A sum of squares for an Anderson impurity model on a tree of six sites

The operator cᵢσ removes an electron of spin σ, with nᵢσ = c†ᵢσcᵢσ and nᵢ = nᵢ↑ + nᵢ↓. Summing over both spins, over all sites and over the bonds 1–2, 2–3, 3–4, 4–5, 4–6, H = −Σ t(c†ᵢσcⱼσ + h.c.) + Σ U nᵢ↑nᵢ↓ + Σ ε nᵢ. There are N particles. Enclose the lowest eigenvalue E₀ for
  (a) t = 3 on 2–3, 1 on 3–4 and 2 elsewhere; U = 8 on site 1 and 0 elsewhere; ε = −6 on site 1 and 0 elsewhere; N = 6
  (b) t = 1 on 1–2, 2–3 and 2 elsewhere; U = 2 on site 1 and 0 elsewhere; ε = −1 on site 1 and 0 elsewhere; N = 5

Bounds are rounded outwards (lower ones down, upper ones up). Percentages come from the rounded numbers as printed.

(a) The aim is to write the energy as a constant plus squares A†A, whose means cannot be negative. H is unchanged by complex conjugation, ↑ ↔ ↓ and the site permutation (5 6). Average the ground state over the group that these generate, and write ≃ between operators that then have equal means. Then H ≃ −12n₁↑ − 8c†₁↑c₂↑ − 12c†₂↑c₃↑ − 4c†₃↑c₄↑ − 16c†₄↑c₅↑ + 8n₁↑n₁↓. Take
  A₁ = c₃↑ − 3c₄↑ + 2c₅↑ + 2c₆↑
    A₁†A₁ = n₃↑ + 9n₄↑ + 4n₅↑ + 4n₆↑ − (3c†₃↑c₄↑ − 2c†₃↑c₅↑ − 2c†₃↑c₆↑ + 6c†₄↑c₅↑ + 6c†₄↑c₆↑ − 4c†₅↑c₆↑ + h.c.) ≃ n₃↑ + 9n₄↑ + 8n₅↑ − 6c†₃↑c₄↑ + 8c†₃↑c₅↑ − 24c†₄↑c₅↑ + 8c†₅↑c₆↑
  A₂ = 4c₁↑ − 9c₂↑ + 8c₃↑
    A₂†A₂ = 16n₁↑ + 81n₂↑ + 64n₃↑ − (36c†₁↑c₂↑ − 32c†₁↑c₃↑ + 72c†₂↑c₃↑ + h.c.) ≃ 16n₁↑ + 81n₂↑ + 64n₃↑ − 72c†₁↑c₂↑ + 64c†₁↑c₃↑ − 144c†₂↑c₃↑
  A₃ = c†₃↑ + 3c†₄↑ + 2c†₅↑ + 2c†₆↑
    A₃†A₃ = 18 − n₃↑ − 9n₄↑ − 4n₅↑ − 4n₆↑ − (3c†₃↑c₄↑ + 2c†₃↑c₅↑ + 2c†₃↑c₆↑ + 6c†₄↑c₅↑ + 6c†₄↑c₆↑ + 4c†₅↑c₆↑ + h.c.) ≃ 18 − n₃↑ − 9n₄↑ − 8n₅↑ − 6c†₃↑c₄↑ − 8c†₃↑c₅↑ − 24c†₄↑c₅↑ − 8c†₅↑c₆↑
  A₄ = 4c†₁↑ + 9c†₂↑ + 8c†₃↑
    A₄†A₄ = 161 − 16n₁↑ − 81n₂↑ − 64n₃↑ − (36c†₁↑c₂↑ + 32c†₁↑c₃↑ + 72c†₂↑c₃↑ + h.c.) ≃ 161 − 16n₁↑ − 81n₂↑ − 64n₃↑ − 72c†₁↑c₂↑ − 64c†₁↑c₃↑ − 144c†₂↑c₃↑
  A₅ = 6c†₁↑ + c†₂↑ − 6n₁↓c†₁↑
    A₅†A₅ = 37 − 36n₁↑ − 36n₁↓ − n₂↑ + 36n₁↑n₁↓ − (6c†₁↑c₂↑ − 6n₁↓c†₁↑c₂↑ + h.c.) ≃ 37 − 72n₁↑ − n₂↑ − 12c†₁↑c₂↑ + 36n₁↑n₁↓ + 12n₁↑c†₁↓c₂↓
  A₆ = c†₁↓c₂↓ − 2n₁↑n₁↓
    A₆†A₆ = n₂↓ + 4n₁↑n₁↓ − n₁↓n₂↓ − (2n₁↑c†₁↓c₂↓ + h.c.) ≃ n₂↑ + 4n₁↑n₁↓ − n₁↑n₂↑ − 4n₁↑c†₁↓c₂↓
Let W = 8A₁†A₁ + A₂†A₂ + 8A₃†A₃ + A₄†A₄ + 4A₅†A₅ + 12A₆†A₆, and compare it with the energy term by term:
operator | coefficient in W | in 24H
c†₁↑c₂↑ | −72 − 72 + 4·(−12) = −192 | −192
c†₂↑c₃↑ | −144 − 144 = −288 | −288
c†₃↑c₄↑ | 8·(−6) + 8·(−6) = −96 | −96
c†₄↑c₅↑ | 8·(−24) + 8·(−24) = −384 | −384
n₁↑n₁↓ | 4·36 + 12·4 = 192 | 192
n₁↑ | 16 − 16 + 4·(−72) = −288 | −288
n₃↑ | 8 + 64 + 8·(−1) − 64 = 0 | 0
c†₃↑c₅↑ | 8·8 + 8·(−8) = 0 | 0
n₄↑ | 8·9 + 8·(−9) = 0 | 0
n₅↑ | 8·8 + 8·(−8) = 0 | 0
c†₅↑c₆↑ | 8·8 + 8·(−8) = 0 | 0
c†₁↑c₃↑ | 64 − 64 = 0 | 0
n₂↑ | 81 − 81 + 4·(−1) + 12 = 8 | 0
n₁↑c†₁↓c₂↓ | 4·12 + 12·(−4) = 0 | 0
n₁↑n₂↑ | 12·(−1) = −12 | 0
1 | 8·18 + 161 + 4·37 = 453 | 0
So 24H ≃ W − 453 − 8n₂↑ + 12n₁↑n₂↑. As ⟨W⟩ ≥ 0 and products of n's have means in [0, 1] and the other terms in [−½, ½], E₀ ≥ (−453 − 8)/24 = −461/24 ≥ −19.2084.

For an upper bound, take the product (unnormalized; a ket lists its sites' occupations 0, ↑, ↓ or 2, and its own creation operators stand in the order of those sites, ↑ before ↓):
  2|2↑0⟩ + 2|20↑⟩ − 5|↑20⟩ − 4|↑↑↓⟩ + 5|↑↓↑⟩ − 4|↑02⟩ − |↓↑↑⟩ + |02↑⟩ − |0↑2⟩ on sites 1, 2 and 3, with ⟨c†₁↑c₂↑⟩ = 11/93, ⟨c†₁↓c₂↓⟩ = 7/31, ⟨c†₂↑c₃↑⟩ = 15/31, ⟨c†₂↓c₃↓⟩ = 41/93, ⟨n₁↑n₁↓⟩ = 8/93, ⟨n₁↑⟩ = 30/31, ⟨n₁↓⟩ = 3/31
  3|2↑0⟩ − 3|20↑⟩ − 2|↑20⟩ − 2|↑↑↓⟩ − 2|↑↓↑⟩ + 2|↑02⟩ + 4|↓↑↑⟩ − 3|02↑⟩ + 3|0↑2⟩ on sites 4, 5 and 6, with ⟨c†₄↑c₅↑⟩ = ⟨c†₄↓c₅↓⟩ = ⟨c†₄↑c₆↑⟩ = ⟨c†₄↓c₆↓⟩ = 6/17
The blocks are created one after another. Between two of them, hopping has mean 0, and densities are independent. This gives −4·(11/93) − 4·(7/31) − 6·(15/31) − 6·(41/93) − 16·(6/17) = −19876/1581 from the hopping, 8·(8/93) = 64/93 from the interaction and −6·(30/31) − 6·(3/31) = −198/31 from the site terms. So ⟨H⟩ ≤ −18.2707.

Hence −19.2084 ≤ E₀ ≤ −18.2707, a gap of 7.5% of the energy that the trial state gains by hopping (12.572). Numerically (uncertified) E₀ ≈ −18.4924, so the lower bound has 76% of the slack.

(b) Average as before. Then H ≃ −2n₁↑ − 4c†₁↑c₂↑ − 4c†₂↑c₃↑ − 8c†₃↑c₄↑ − 16c†₄↑c₅↑ + 2n₁↑n₁↓. Take
  A₁ = 3c₃↑ − 6c₄↑ + 5c₅↑ + 2c₆↑
    A₁†A₁ = 9n₃↑ + 36n₄↑ + 25n₅↑ + 4n₆↑ − (18c†₃↑c₄↑ − 15c†₃↑c₅↑ − 6c†₃↑c₆↑ + 30c†₄↑c₅↑ + 12c†₄↑c₆↑ − 10c†₅↑c₆↑ + h.c.) ≃ 9n₃↑ + 36n₄↑ + 29n₅↑ − 36c†₃↑c₄↑ + 42c†₃↑c₅↑ − 84c†₄↑c₅↑ + 20c†₅↑c₆↑
  A₂ = 3c₁↑ − 5c₂↑ + 5c₃↑ − n₁↓c₁↑
    A₂†A₂ = 9n₁↑ + 25n₂↑ + 25n₃↑ − 5n₁↑n₁↓ − (15c†₁↑c₂↑ − 15c†₁↑c₃↑ + 25c†₂↑c₃↑ − 5n₁↓c†₁↑c₂↑ + 5n₁↓c†₁↑c₃↑ + h.c.) ≃ 9n₁↑ + 25n₂↑ + 25n₃↑ − 30c†₁↑c₂↑ + 30c†₁↑c₃↑ − 50c†₂↑c₃↑ − 5n₁↑n₁↓ + 10n₁↑c†₁↓c₂↓ − 10n₁↑c†₁↓c₃↓
  A₃ = 6c†₃↑ + 10c†₄↑ + 5c†₅↑ + 6c†₆↑
    A₃†A₃ = 197 − 36n₃↑ − 100n₄↑ − 25n₅↑ − 36n₆↑ − (60c†₃↑c₄↑ + 30c†₃↑c₅↑ + 36c†₃↑c₆↑ + 50c†₄↑c₅↑ + 60c†₄↑c₆↑ + 30c†₅↑c₆↑ + h.c.) ≃ 197 − 36n₃↑ − 100n₄↑ − 61n₅↑ − 120c†₃↑c₄↑ − 132c†₃↑c₅↑ − 220c†₄↑c₅↑ − 60c†₅↑c₆↑
  A₄ = 5c†₁↑ + 5c†₂↑ + 3c†₃↑ − 2n₁↓c†₁↑
    A₄†A₄ = 59 − 25n₁↑ − 16n₁↓ − 25n₂↑ − 9n₃↑ + 16n₁↑n₁↓ − (25c†₁↑c₂↑ + 15c†₁↑c₃↑ + 15c†₂↑c₃↑ − 10n₁↓c†₁↑c₂↑ − 6n₁↓c†₁↑c₃↑ + h.c.) ≃ 59 − 41n₁↑ − 25n₂↑ − 9n₃↑ − 50c†₁↑c₂↑ − 30c†₁↑c₃↑ − 30c†₂↑c₃↑ + 16n₁↑n₁↓ + 20n₁↑c†₁↓c₂↓ + 12n₁↑c†₁↓c₃↓
  A₅ = 5c†₁↑c₂↑ − 9n₁↑n₁↓
    A₅†A₅ = 25n₂↑ + 81n₁↑n₁↓ − 25n₁↑n₂↑ − (45n₁↓c†₁↑c₂↑ + h.c.) ≃ 25n₂↑ + 81n₁↑n₁↓ − 25n₁↑n₂↑ − 90n₁↑c†₁↓c₂↓
  (Σn − 5) ≃ −5 + 2n₁↑ + 2n₂↑ + 2n₃↑ + 2n₄↑ + 4n₅↑, whose mean is 0
Let W = 6A₁†A₁ + 3A₂†A₂ + 2A₃†A₃ + 3A₄†A₄ + A₅†A₅ − 13(Σn − 5):
operator | in W | in 60H
c†₁↑c₂↑ | 3·(−30) + 3·(−50) = −240 | −240
c†₂↑c₃↑ | 3·(−50) + 3·(−30) = −240 | −240
c†₃↑c₄↑ | 6·(−36) + 2·(−120) = −456 | −480
c†₄↑c₅↑ | 6·(−84) + 2·(−220) = −944 | −960
n₁↑n₁↓ | 3·(−5) + 3·16 + 81 = 114 | 120
n₁↑ | 3·9 + 3·(−41) − 13·2 = −122 | −120
n₃↑ | 6·9 + 3·25 + 2·(−36) + 3·(−9) − 13·2 = 4 | 0
c†₃↑c₅↑ | 6·42 + 2·(−132) = −12 | 0
n₄↑ | 6·36 + 2·(−100) − 13·2 = −10 | 0
n₅↑ | 6·29 + 2·(−61) − 13·4 = 0 | 0
c†₅↑c₆↑ | 6·20 + 2·(−60) = 0 | 0
c†₁↑c₃↑ | 3·30 + 3·(−30) = 0 | 0
n₂↑ | 3·25 + 3·(−25) + 25 − 13·2 = −1 | 0
n₁↑c†₁↓c₂↓ | 3·10 + 3·20 − 90 = 0 | 0
n₁↑c†₁↓c₃↓ | 3·(−10) + 3·12 = 6 | 0
n₁↑n₂↑ | −25 | 0
1 | 2·197 + 3·59 − 13·(−5) = 636 | 0
So 60H ≃ W − 636 + 2n₁↑ + n₂↑ − 4n₃↑ + 10n₄↑ − 24c†₃↑c₄↑ + 12c†₃↑c₅↑ − 16c†₄↑c₅↑ + 6n₁↑n₁↓ + 25n₁↑n₂↑ − 6n₁↑c†₁↓c₃↓. Thus E₀ ≥ (−636 − 4 − 12 − 6 − 8 − 3)/60 = −11.15.

For an upper bound, take the product:
  2|2↑0⟩ + 3|20↑⟩ − 5|↑20⟩ − 4|↑↑↓⟩ + 6|↑↓↑⟩ − 5|↑02⟩ − 2|↓↑↑⟩ + 3|02↑⟩ − 2|0↑2⟩ on sites 1, 2 and 3, with ⟨c†₁↑c₂↑⟩ = ⟨c†₁↓c₂↓⟩ = 17/66, ⟨c†₂↑c₃↑⟩ = ⟨c†₂↓c₃↓⟩ = 14/33, ⟨n₁↑n₁↓⟩ = 13/132, ⟨n₁↑⟩ = 115/132, ⟨n₁↓⟩ = 17/132
  4|200⟩ + 3|↑↓0⟩ + 3|↑0↓⟩ − 3|↓↑0⟩ − 3|↓0↑⟩ + 2|020⟩ + 2|0↑↓⟩ − 2|0↓↑⟩ + 2|002⟩ on sites 4, 5 and 6, with ⟨c†₄↑c₅↑⟩ = ⟨c†₄↓c₅↓⟩ = ⟨c†₄↑c₆↑⟩ = ⟨c†₄↓c₆↓⟩ = 6/17
This gives −4·(17/66) − 4·(14/33) − 16·(6/17) = −1566/187 from the hopping, 2·(13/132) = 13/66 from the interaction and −115/132 − 17/132 = −1 from the site terms. So ⟨H⟩ ≤ −9.1773.

Hence −11.15 ≤ E₀ ≤ −9.1773, a gap of 24% of the energy that the trial state gains by hopping (8.374). Numerically E₀ ≈ −10.2478, so the upper bound has 54% of the slack.